Two-electron density-matrix bounds for InH₂ with In–H1 at 2.1 Å, (5e, 6o)

The model geometry is C2v, with these bond lengths in Å: each In–H 1.77. Angle: H1–In–H2 120°. From there In–H1 is set to 2.1 Å, the pieces moving rigidly. H is the Coulomb Hamiltonian of 5 electrons in the 6 natural orbitals of a ²A′ CASSCF/def2-SVP (core potential on In) solution, with 9 inner orbitals (6 a′, 3 a″) kept full. This finite model is defined by its integrals in double precision, and its lower bounds say nothing about the continuum.

Orbitals (Cs labels; main atomic weights):
1 (a′): σ(In–H2); In 5s 44%, H2 1s 44%
2 (a′): σ(In–H1); H1 1s 48%, In 5p 31%
3 (a′): on In; In 5p 53%, In 5s 27%
4 (a′): σ*(In–H1); In 5p 46%, H1 1s 35%
5 (a′): σ*(In–H2); In 5p 52%, H2 1s 35%
6 (a″): In 5pπ

The determinant Φ with occupations |221000⟩ and unpaired spins up lies at −190.2973 hartree. E is H's lowest doublet eigenvalue, in millihartree (mEh) from there, and −E will be called the correlation energy. How closely does each positivity condition bound E, and what does it forbid?

Energy bounds are rounded outwards (lower ones down, upper ones up). The gaps and percentages that follow come from the printed numbers, and are rounded down where marked ≥.

⟨H⟩ is linear in the one- and two-electron density matrices (the moments), so its minimum under conditions that every state obeys is a lower bound, here certified in interval arithmetic. The minimizing moments are called the optimum. With annihilators a, occupations n = a†a and their total N, ⟨B†B⟩ ≥ 0 for any linear combination B of monomials aa (D), a†a† (Q) or a†a (G). For aaa (T1) or a†aa (T2), the three-electron terms cancel in ⟨B†B + BB†⟩ ≥ 0. With S_z = S = 1/2, the sum rules are ⟨X(N↑ − 3)⟩ = ⟨X(N↓ − 2)⟩ = ⟨XS₊⟩ = 0 for X = 1 or a†a. They fix 3 ↑↑, 6 ↑↓ and 1 ↓↓ electron pairs, and 3, 12 and 6 hole pairs. The 578 distinct moments fill blocks of these sizes.
operators | A′ | A″
D, Q, ΔS_z = 0 | 26 | 10
D, Q, ΔS_z = ±1 | 10 | 5
G, ΔS_z = 0 | 52 | 20
G, ΔS_z = ±1 | 26 | 10
T1, ΔS_z = ±1/2 | 55 | 35
T1, ΔS_z = ±3/2 | 10 | 10
T2, ΔS_z = ±1/2 | 195 | 111
T2, ΔS_z = ±3/2 | 55 | 35

H couples Φ by V = 90 mEh to a function with occupations |201200⟩ that lies Δ = 807 above it, so those two alone reach about Δ/2 − √(V² + Δ²/4) = −9.9. Full CI (115 ²A′ functions) gives a state Ψ with the leading weights |221000⟩ 0.942, |201200⟩ 0.013, |202100⟩ 0.0074, |211100⟩ 0.0049, |021020⟩ 0.0043, |210200⟩ 0.0030 and occupations 1.967, 1.935, 1.001, 0.054, 0.027, 0.016. Ψ proves E ≤ −45.4197 and is numerically exact, so a lower bound's gap to that is its own slack. Among cheaper upper bounds, CISD (52 functions) gives −43.83, CISDT (94 functions) gives −44.73 and CISDTQ (113 functions) gives −45.4065, with excitations counted by orbital occupations.

In the ladder, Pauli caps each spin orbital at one electron. An eigenvalue is the least value of a condition's mean square over B with coefficients of norm 1, and the last column has those below −10⁻⁵ of the next two conditions, at each optimum.
conditions | E ≥ | gap | gap over −E | seconds | eigenvalues
D | −1143 | 1097.5803 | 2417% | 0.2 | Q −1.5, G −3.8
D+Pauli | −787 | 741.5803 | 1633% | 0.2 | Q −0.99, G −2.3
DQ | −71.5 | 26.0803 | 57% | 0.3 | G −0.089, T1 −0.079
DG | −49.47 | 4.0503 | 8.9% | 0.3 | Q −0.0095, T1 −0.013
DQG | −48.39 | 2.9703 | 6.5% | 0.4 | T1 −0.0066, T2 −0.014
DQG+T1 | −46.270 | 0.8503 | 1.9% | 0.5 | T2 −0.0026
DQG+T2 | −45.4335 | 0.0138 | 0.030% | 3.1 | T1 −0.00001
DQG+T1+T2 | −45.4330 | 0.0133 | 0.029% | 3.3 | –

D alone lets orbital 2 [σ(In–H1)] hold 2.32 electrons, and Pauli closes 32% of the D gap.

The D+Pauli optimum violates Q, for example on orbital 1 [σ(In–H2)]. For B = a†₁↑a†₁↓, B†B = (1−n₁↑)(1−n₁↓) = 1 − n₁↑ − n₁↓ + n₁↑n₁↓ has the mean 0.010 in Ψ, but −0.496 in that optimum. In all, Q closes 96% of the D+Pauli gap. Imposing this inequality alone gives E ≥ −726, or 8.5% of the gain from Q.

The DQ optimum violates G, for example on orbital 6 [In 5pπ]. For B = a†₆↑a₆↓, B†B = (1−n₆↑)n₆↓ = n₆↓ − n₆↑n₆↓ has the rounded mean 0.000 in Ψ, but −0.026 in that optimum. In all, G closes 89% of the DQ gap. Imposing this inequality alone gives E ≥ −68.7, or 12% of the gain from G.

Q closes 27% of the DG gap. Its eigenvalue −0.0095 at that optimum belongs to B = 0.69 a†₁↑a†₁↓ + 0.54 a†₂↑a†₂↓ − 0.29 a†₁↓a†₃↑ + 0.20 a†₂↓a†₃↑ − 0.15 a†₂↓a†₄↑ + …

The DQG optimum violates T1, for example on orbitals 1 [σ(In–H2)], 4 [σ*(In–H1)], 5 [σ*(In–H2)] and 6 [In 5pπ]. Take B₁ = a₆↑a₄↑a₁↓ and B₂ = a₆↑a₅↑a₁↓ (braces are anticommutators).
rounded mean of | Ψ | DQG
{B₁†, B₁} = n₁↓n₄↑n₆↑ + (1−n₁↓)(1−n₄↑)(1−n₆↑) = 1 − n₁↓ − n₄↑ − n₆↑ + n₁↓n₄↑ + n₁↓n₆↑ + n₄↑n₆↑ | 0.0114 | 0.0045
{B₂†, B₂} = n₁↓n₅↑n₆↑ + (1−n₁↓)(1−n₅↑)(1−n₆↑) | 0.0037 | 0.0003
{B₁†, B₂} = [n₁↓n₆↑ − (1−n₁↓)(1−n₆↑)]a†₄↑a₅↑ = −(1 − n₁↓ − n₆↑)a†₄↑a₅↑ | 0.0045 | 0.0036
In the last column the cross term's size exceeds the Cauchy–Schwarz limit √(0.0045×0.0003) = 0.0012. For B = B₁ − B₂, ⟨B†B + BB†⟩ = 0.0045 + 0.0003 − 2×0.0036 = −0.0024, against 0.0061 in Ψ. In all, T1 closes 71% of the DQG gap. Imposing this 2×2 block alone gives E ≥ −48.37, or 0.9% of the gain from T1. All of T1 on these 4 orbitals gives E ≥ −48.32, or 3.3% of that gain.

The DQG optimum violates T2, for example on orbitals 2 [σ(In–H1)] and 6 [In 5pπ]. For B = a†₆↑a₆↓a₂↓, {B†, B} = n₂↓(1−n₆↑)n₆↓ + (1−n₂↓)n₆↑(1−n₆↓) = n₆↑ − n₂↓n₆↑ + n₂↓n₆↓ − n₆↑n₆↓ has the rounded mean 0.0000 in Ψ, but −0.0020 in that optimum. In all, T2 closes 99.5% of the DQG gap. Imposing this inequality alone gives E ≥ −48.37, or 0.7% of the gain from T2. All of T2 on these 2 orbitals gives E ≥ −48.37, or 0.7% of that gain.

T2 closes 98% of the DQG+T1 gap. Its eigenvalue −0.0026 at that optimum belongs to B = 0.31 n₅↑a₁↓ − 0.29 n₆↑a₁↓ − 0.28 a†₃↑a₁↓a₁↑ − 0.27 n₆↓a₁↓ + 0.24 a†₁↑a₃↑a₁↓ + …

The optima's moments, here and above, are uncertified. In this selection, n with no arrow counts both spins, and S is an orbital's spin.
rounded mean of | Ψ | DQG+T1+T2 | DQG+T1 | DQG | DQ
n₁ | 1.967 | 1.967 | 1.967 | 1.964 | 1.927
n₂ | 1.935 | 1.935 | 1.931 | 1.929 | 1.899
n₃ | 1.001 | 1.001 | 0.999 | 0.995 | 0.992
n₄ | 0.054 | 0.054 | 0.055 | 0.057 | 0.069
n₅ | 0.027 | 0.027 | 0.028 | 0.029 | 0.044
n₆ | 0.016 | 0.016 | 0.020 | 0.026 | 0.070
a†₄↑a†₄↓a₂↓a₂↑ | −0.112 | −0.112 | −0.112 | −0.112 | −0.138
a†₅↑a†₅↓a₁↓a₁↑ | −0.066 | −0.066 | −0.069 | −0.069 | −0.092
a†₆↑a†₆↓a₁↓a₁↑ | −0.038 | −0.038 | −0.041 | −0.052 | −0.101
S₁·S₂ | −0.005 | −0.005 | −0.004 | −0.002 | −0.003

So −45.4330 ≤ E ≤ −45.4197. CISD provably holds at least 43.83/48.39 ≥ 90.5% of the correlation energy by DQG, and 43.83/45.4330 ≥ 96.4% by DQG+T1+T2.